Blume–Emery–Griffiths model on the ABC-stacked triangular lattice, with J₁, J₂, K₁, h and D

The infinite ABC-stacked triangular lattice consists of the integer points (x, y, z) with x − y ≡ z mod 3, with metric R² = x² + xy + y² + 4z². Each site has a spin S = 0 or ±1, and H = Σ J SᵢSⱼ + Σ K Sᵢ²Sⱼ² + Σ D Sᵢ² − Σ h Sᵢ, counting each pair once, with couplings labelled by symmetry class.

class | R² | example | pairs per site
1 | 3 | (0,0,0) to (1,1,0) | 3
2 | 5 | (0,0,0) to (1,0,1) | 3

Bound the ground-state energy per site, E₀, for (J₁, J₂, K₁, h, D) = (4, 1, −3, 26, 1), (2, −1, 2, 18, 1), (5, 2, 3, 59, 3) and (12, 5, 4, 28, −3).

With spatial averages M = ⟨S⟩, Q = ⟨S²⟩, C = ⟨SᵢSⱼ⟩ and X = ⟨Sᵢ²Sⱼ²⟩, the energy per site is E = 3J₁C₁ + 3J₂C₂ + 3K₁X₁ − hM + DQ. An inequality that holds in every state of a small cluster can be averaged over all the cluster's symmetry images. That makes it a linear constraint on these moments in any configuration, periodic or not. Below, a, b, c, … are the values on a cluster's sites, in order, and brackets give the classes of their pairs. Each step adds a constraint that the last optimum violates, and minimizes E again. The steps were picked from a wider search, with the final certificate known.

For (4, 1, −3, 26, 1), E = −26M + Q + 12C₁ + 3C₂ − 9X₁. Term by term, E ≥ −50 at the moments (M, Q, C₁, C₂, X₁) = (1, 0, −1, −1, 1).
On the site a (0,0,0), the integer N = a has ⟨N⟩ = M and ⟨N²⟩ = Q, so N(N−1) ≥ 0 gives L₁ = −M + Q ≥ 0. It was −1 at the last optimum; now linear programming gives E ≥ −49 at (1, 1, −1, −1, 1).
On (0,0,0), (1,1,0) [in class 1], (a+b−1)(a+b−2) ≥ 0 gives L₂ = 1 − 3M + Q + C₁ ≥ 0. It was −2; now E ≥ −95/3 at (1/3, 1, −1, −1, 1).
On the sites of L₂, (a+b)(a+b−1) ≥ 0 gives L₃ = −M + Q + C₁ ≥ 0. It was −1/3; now E ≥ −30 at (1/2, 1, −1/2, −1, 1).
On (0,0,0), (1,0,1) [in class 2], (a+b−1)(a+b−2) ≥ 0 gives L₄ = 1 − 3M + Q + C₂ ≥ 0. It was −1/2; now E ≥ −57/2 at (1/2, 1, −1/2, −1/2, 1).
On the sites of L₂, −a − b + a² + b² + ab − a²b² ≥ 0 in all 3² states, so L₅ = −2M + 2Q + C₁ − X₁ ≥ 0. It was −1/2; now E ≥ −74/3 at (1/3, 1, −2/3, −1, 2/3).
On the sites of L₄, −a − b + ab ≥ −1 in all 3² states, so L₆ = 1 − 2M + C₂ ≥ 0. It was −2/3; now E ≥ −23 at (0, 1, −1, −1, 1).
On the tetrahedron a (2,−1,0), b (0,0,0), c (1,1,0), d (1,0,1) [ab, ac, bc in class 1; ad, bd, cd in 2], N = a+b+c+d has ⟨N⟩ = 4M and ⟨N²⟩ = 4Q + 6C₁ + 6C₂, so (N−1)(N−2) ≥ 0 gives L₇ = 1 − 6M + 2Q + 3C₁ + 3C₂ ≥ 0. It was −3; now E ≥ −64/3 at (2/3, 1, 0, 1/3, 2/3).
On the sites of L₂, −a² − b² + a²b² ≥ −1 in all 3² states, so L₈ = 1 − 2Q + X₁ ≥ 0. It was −1/3; now E ≥ −21 at (1/2, 1, 0, 0, 1).
The certificate is E + 21 = 10L₅ + L₆ + (2/3)L₇ + L₈ + (55/3)(1 − Q), in which no term is negative. From above, a search of periodic cells suggests S = −1 at (0,0,0); otherwise S = +1, with periods (2,0,−1), (2,−2,1), (0,2,1) (4-site cell). Per cell SᵢSⱼ sums to 0 over 12 and 0 over 12 pairs, which matches the optimum, so E₀ = −21.
Relative to the ordering energy (a uniformly random configuration’s energy minus this one’s), −10/3 + 21 = 53/3, the gap went 164%, 158%, 60%, 51%, 42%, 21%, 11%, 1.9%, 0, and dropping one constraint reopens it to 25% (L₅), 1.9% (L₆), 11% (L₇) or 1.9% (L₈). For general couplings the multipliers are (h − 6J₂)/2 on L₅, (h − 6J₁)/2 on L₆, (6J₁ + 6J₂ − h)/6 on L₇, (6K₁ + h − 6J₂)/2 on L₈ and (6J₁ + 6J₂ − 18K₁ − h − 3D)/3 on (1 − Q). Varying h alone, the proof holds for 24 ≤ h ≤ 30. Above 30 the structure is beaten by S = +1 everywhere, with moments (1, 1, 1, 1, 1).

For (2, −1, 2, 18, 1), E = −18M + Q + 6C₁ − 3C₂ + 6X₁. With L₁ to L₈, E ≥ −23/2 at (1/2, 1/2, 0, 1, 0).
On the sites of L₄, (a−b)(a−b−1) ≥ 0 gives L₉ = Q − C₂ ≥ 0. It was −1/2; now E ≥ −10 at (1/2, 1/2, 0, 1/2, 0).
On (0,0,0), (1,1,0), (1,0,1) [ab in 1; ac, bc in 2], (a+b−c)(a+b−c−1) ≥ 0 gives L₁₀ = −M + 3Q + 2C₁ − 4C₂ ≥ 0. It was −1; now E ≥ −119/13 at (7/13, 7/13, 1/13, 4/13, 1/13).
On (2,−1,0), (0,0,0), (1,1,0) [all pairs in class 1], (a+b+c−1)(a+b+c−2) ≥ 0 gives L₁₁ = 2 − 9M + 3Q + 6C₁ ≥ 0. It was −10/13; now E ≥ −53/6 at (2/3, 2/3, 1/3, 1/2, 1/3).
On the sites of L₇, N = a+b+c−d has ⟨N⟩ = 2M and ⟨N²⟩ = 4Q + 6C₁ − 6C₂, so (N−1)(N−2) ≥ 0 gives L₁₂ = 1 − 3M + 2Q + 3C₁ − 3C₂ ≥ 0. It was −1/6; now E ≥ −26/3 at (2/3, 2/3, 1/3, 4/9, 1/3).
The certificate is E + 26/3 = 9L₁ + L₂ + 6L₈ + (1/3)L₁₁ + L₁₂. Take S = 0 where y ≡ 0 mod 3; otherwise S = +1 (3-site cell). Per cell SᵢSⱼ sums to 3 over 9 and 4 over 9 pairs, which matches the optimum, so E₀ = −26/3.
Relative to the ordering energy, 10/3 + 26/3 = 12, the gap went 24%, 11%, 4.1%, 1.4%, 0, and dropping one constraint reopens it to 9.3% (L₁), 44% (L₈), 1.6% (L₁₁) or 1.4% (L₁₂). Dropping just L₂ costs nothing. As X₁ = 1/3 + 3L₁ − 2L₂ + L₈ + (1/3)L₁₁, any configuration within ε of E₀ has 1/3 − 2ε ≤ X₁ ≤ 1/3 + ε.

For (5, 2, 3, 59, 3), E = −59M + 3Q + 15C₁ + 6C₂ + 9X₁. With L₁ to L₁₂, E ≥ −82/3 at (2/3, 2/3, 1/3, 1/3, 1/3).
On the sites of L₇, N = a+b+c+d has ⟨N⟩ = 4M and ⟨N²⟩ = 4Q + 6C₁ + 6C₂, so (N−2)(N−3) ≥ 0 gives L₁₃ = 3 − 10M + 2Q + 3C₁ + 3C₂ ≥ 0. It was −1/3; now E ≥ −27 at (3/4, 3/4, 1/2, 1/2, 1/2).
The certificate is E + 27 = 7L₁ + 12L₂ + 3L₆ + 9L₈ + L₁₃. Take S = 0 at (0,0,0); otherwise S = +1, with periods (2,0,−1), (2,−2,1), (0,2,1) (4-site cell). Per cell SᵢSⱼ sums to 6 over 12 and 6 over 12 pairs, which matches the optimum, so E₀ = −27.
Relative to the ordering energy, 6 + 27 = 33, the gap went 1.0%, 0, and dropping one constraint reopens it to 1.5% (L₁), 24% (L₈) or 1.0% (L₁₃). Dropping just L₂ or L₆ costs nothing. The simpler choice of S = 0 where y ≡ 0 mod 3; otherwise S = +1 (3-site cell) has moments (2/3, 2/3, 1/3, 4/9, 1/3), so the certificate's nonzero term is L₆ = 1/9, and it lies 3·(1/9) = 1/3 above the lower bound.

For (12, 5, 4, 28, −3), E = −28M − 3Q + 36C₁ + 15C₂ + 12X₁. With L₁ to L₁₃, E ≥ −203/6 at (−2/3, 1/2, −1, −1, 0).
On (2,−1,0), (0,0,0), (1,1,0), add these lines, whose means follow the arrows:
  −(a + b + c) → −3M
  −(a² + b² + c²) → −3Q
  ab + ac + bc → 3C₁
  a²b² + a²c² + b²c² → 3X₁
Over 3³ states the least sum is −2, so L₁₄ = 2 − 3M − 3Q + 3C₁ + 3X₁ ≥ 0. It was −1/2; now E ≥ −775/24 at (−17/24, 3/8, −1, −1, 0).
On the sites of L₇, N = a+b+c+d has ⟨N⟩ = 4M and ⟨N²⟩ = 4Q + 6C₁ + 6C₂, so N(N−1) ≥ 0 gives L₁₅ = −2M + 2Q + 3C₁ + 3C₂ ≥ 0. It was −23/6; now E ≥ −442/27 at (−7/27, 25/27, −1, 17/81, 1).
On a (2,−1,0), b (0,0,0), c (3,0,0), d (1,1,0), e (−1,2,0), f (2,2,0), g (0,3,0), k (1,0,1), l (2,1,1), m (0,2,1), add:
  −2(a + b + c + e + f + g + k + l + m) − 8d → −26M
  4d² + 2(a² + b² + c² + e² + f² + g²) − 2(k² + l² + m²) → 10Q
  5(ad + bd + cd + de + df + dg) + 2(ab + ac + be + cf + eg + fg + kl + km + lm) → 48C₁
  4(dk + dl + dm) + 2(ak + bk + cl + em + fl + gm) → 24C₂
  2(k²l² + k²m² + l²m²) + a²d² + b²d² + c²d² + d²e² + d²f² + d²g² − 2(a²c² + b²e² + f²g²) → 6X₁
Over 3¹⁰ states the least sum is −10, so L₁₆ = 5 − 13M + 5Q + 24C₁ + 12C₂ + 3X₁ ≥ 0. It was −148/27; now E ≥ −13 at (7/23, 1, −25/69, −2/69, 1).
On the tetrahedron a (2,−1,0), b (0,0,0), c (1,1,0), d (1,0,1), add:
  −d − 2(a + b + c) → −7M
  a² + b² + c² → 3Q
  2(ab + ac + bc) → 6C₁
  ad + bd + cd → 3C₂
Over 3⁴ states the least sum is −1, so L₁₇ = 1 − 7M + 3Q + 6C₁ + 3C₂ ≥ 0. It was −9/23; now E ≥ −201/16 at (3/16, 13/16, −7/24, −1/8, 5/8).
The certificate is E + 201/16 = (75/32)L₈ + (77/32)L₁₄ + (13/32)L₁₅ + (13/16)L₁₆ + (43/32)L₁₇. Take S = 0 where y + 5z ≡ 0, 2 mod 10; S = −1 for 3, 6, 9; otherwise S = +1 (10-site cell). Per cell SᵢSⱼ sums to −9 over 30 and −2 over 30 pairs, and the moments are (1/5, 4/5, −3/10, −1/15, 19/30), so −201/16 ≤ E₀ ≤ −61/5. The gap, (75/32)·(1/30) + (13/32)·(1/10) + (13/16)·(3/10) = 29/80, comes from L₈ = 1/30, L₁₅ = 1/10 and L₁₆ = 3/10. The search did not close it.
Relative to the ordering energy, 10/3 + 61/5 = 233/15, the gap went 139%, 129%, 27%, 5.2%, 2.3%, and dropping one constraint widens it to 4.7% (L₈), 16% (L₁₄), 3.1% (L₁₅), 27% (L₁₆) or 5.2% (L₁₇). The simpler choice of S = −1 where x + y − 2z ≡ 0, 3 mod 7; S = 0 for 4, 6; otherwise S = +1 (7-site cell) has moments (1/7, 5/7, −2/7, −2/21, 10/21), so the certificate's nonzero terms are L₈ = 1/21, L₁₆ = 1/7 and L₁₇ = 1/7, and it lies (75/32)·(1/21) + (13/16)·(1/7) + (43/32)·(1/7) = 47/112 above the lower bound.

The searches whose results were kept took 2 s.